Bose–Hubbard model on the face-centred cubic lattice at filling 2/3

Each site of the infinite face-centred cubic lattice holds any number of bosons, n = b†b. A site has 12 neighbours.
H = −Σ_⟨ij⟩ K_ij + Σ u_i, with K_ij = b_i†b_j + h.c. and u = 50n(n − 1).
Bound e, the lowest energy per site at mean density ⟨n⟩ = 2/3.

Bounds and percentage ranges are rounded outwards (lower ends down, upper ends up), and the tail's coefficients down. Gaps and other percentages come from the printed numbers.

Anderson's bound writes H as a sum of overlapping cluster Hamiltonians h, each at least its lowest level. A chemical potential handles the density: replacing u by v = u − 6.54n shifts e by −4.36. Each h conserves N = Σ n, so small N can be diagonalized (levels at or near the minimum are rounded down, to certified floors). For the tail of large N, h is bounded by a sum of one-site floors, since ±K_ij ≤ n_i + n_j.
A bond has h = −K₁₂ + (1/12)(v₁ + v₂). On |1, 1⟩, |2, 0⟩ (symmetrized) it is [−1.09, −2; −2, 2173/300]. For N = 0…2 the lowest levels are 0, −1.5451, −1.5452. For whole n the floor is (25/6)n² − 5.7117n ≥ 8n − 10.757 on each end, so h ≥ 8N − 21.514, which is at least 2.486 from N = 3 on. So e ≥ 4.36 + 6 × (−1.5452) ≥ −4.912.

For the star of bonds around a site, let h be 0.5u − 1.6n at the centre, plus the mean of 0.5u − 1.24n − 6K over its 12 neighbours. For N = 0…11 the lowest levels are 0, −2.738, −3.539, −4.126, −4.577, −4.923, −5.179, −5.35, −5.4374, −5.4372, −5.338, −5.118, and none is below −4.727 from there to N = 15. For whole n the floor is 25n² − 32.6n ≥ 3.5n − 11.1 on the centre and (25/12)n² − (403/150)n ≥ 3.5n − 4.1034 on each of 12 tips, so h ≥ 3.5N − 60.3408, which is at least −4.3408 from N = 16 on. The stars add up to H with u replaced by u − 2.84n, so e ≥ 142/75 − 5.4374 ≥ −3.545.

Trial states bound e from above. The best Gutzwiller product of one-site states that was found has probabilities P(0), P(1), … ≈ 0.339, 0.655, 0.006, <0.001, … with |⟨b⟩| = 0.56. From its unrounded amplitudes, on-site energy 0.572 and hopping −3.737 give e ≤ −3.165. Products of clusters of 2 sites, holding 1/12 of the bonds, give −3.173. Those of 3 sites, holding 1/6 of the bonds, give −3.182. Those of 4 sites, holding 1/4 of the bonds, give −3.192.

In the table, a cluster's bonds first have equal weights within a class, each with its share of its ends. Then each u, n and bond gets its own weight. The chemical potential is optimized for every entry. Sectors up to the listed N are certified one by one, on symmetric states, which hold the lowest level by Perron–Frobenius. A 4-clique is four mutually bonded sites, and also counts as two triangles on one bond. Gaps from the reweighted bounds to −3.192 are relative to T = 3.77, the size of the hopping energy in the cluster product.
clusters | sites | N ≤ | states in the largest sector | e ≥ (equal) | e ≥ (reweighted) | gap | seconds
bonds | 2 | 24 | 13 | −4.911 | −4.911 | 46% | 0.07
triangles | 3 | 5 | 5 | −4.839 | −4.839 | 44% | 0.03
4-cliques | 4 | 7 | 11 | −4.114 | −4.114 | 24% | 0.05
two triangles on one bond | 4, 4, 4 | 7 | 40 | −4.148 | −4.114 | 24% | 0.5
stars | 13 | 18 | 1552 | −3.548 | −3.544 | 9.3% | 0.7

For the stars, leaving the weights of n or of u unoptimized gives −3.548 or −3.544. With all weights free, also making equivalent sites agree on every P(n) up to n = 4 adds nothing visible. At the reweighted optimum (−3.544) the 13-site cluster has N = 8 and 9 with weights 0.33 and 0.67, and P(n) ≈ 0.339, 0.655, 0.006, <0.001, … on a site of degree 12, against 0.339, 0.655, 0.006, <0.001, … in the cluster product. Thus −3.544 ≤ e ≤ −3.192, and the Gutzwiller bound is too high by 0.71% to 11% of T.

With the hopping scaled by s, using reweighted stars:
s | e ≥ | Gutzwiller e ≤ | its largest |⟨b⟩|
1/4 | −0.768 | −0.694 | 0.49
1/2 | −1.619 | −1.448 | 0.51
3/4 | −2.545 | −2.270 | 0.53
5/4 | −4.619 | −4.140 | 0.58
3/2 | −5.769 | −5.198 | 0.61
2 | −8.292 | −7.564 | 0.65
As e is concave in s, the true hopping energy at s = 1 is at least (−8.292 + 3.192)/1 = −5.1 and at most (−3.192 + 0.768)/0.75 = −3.232.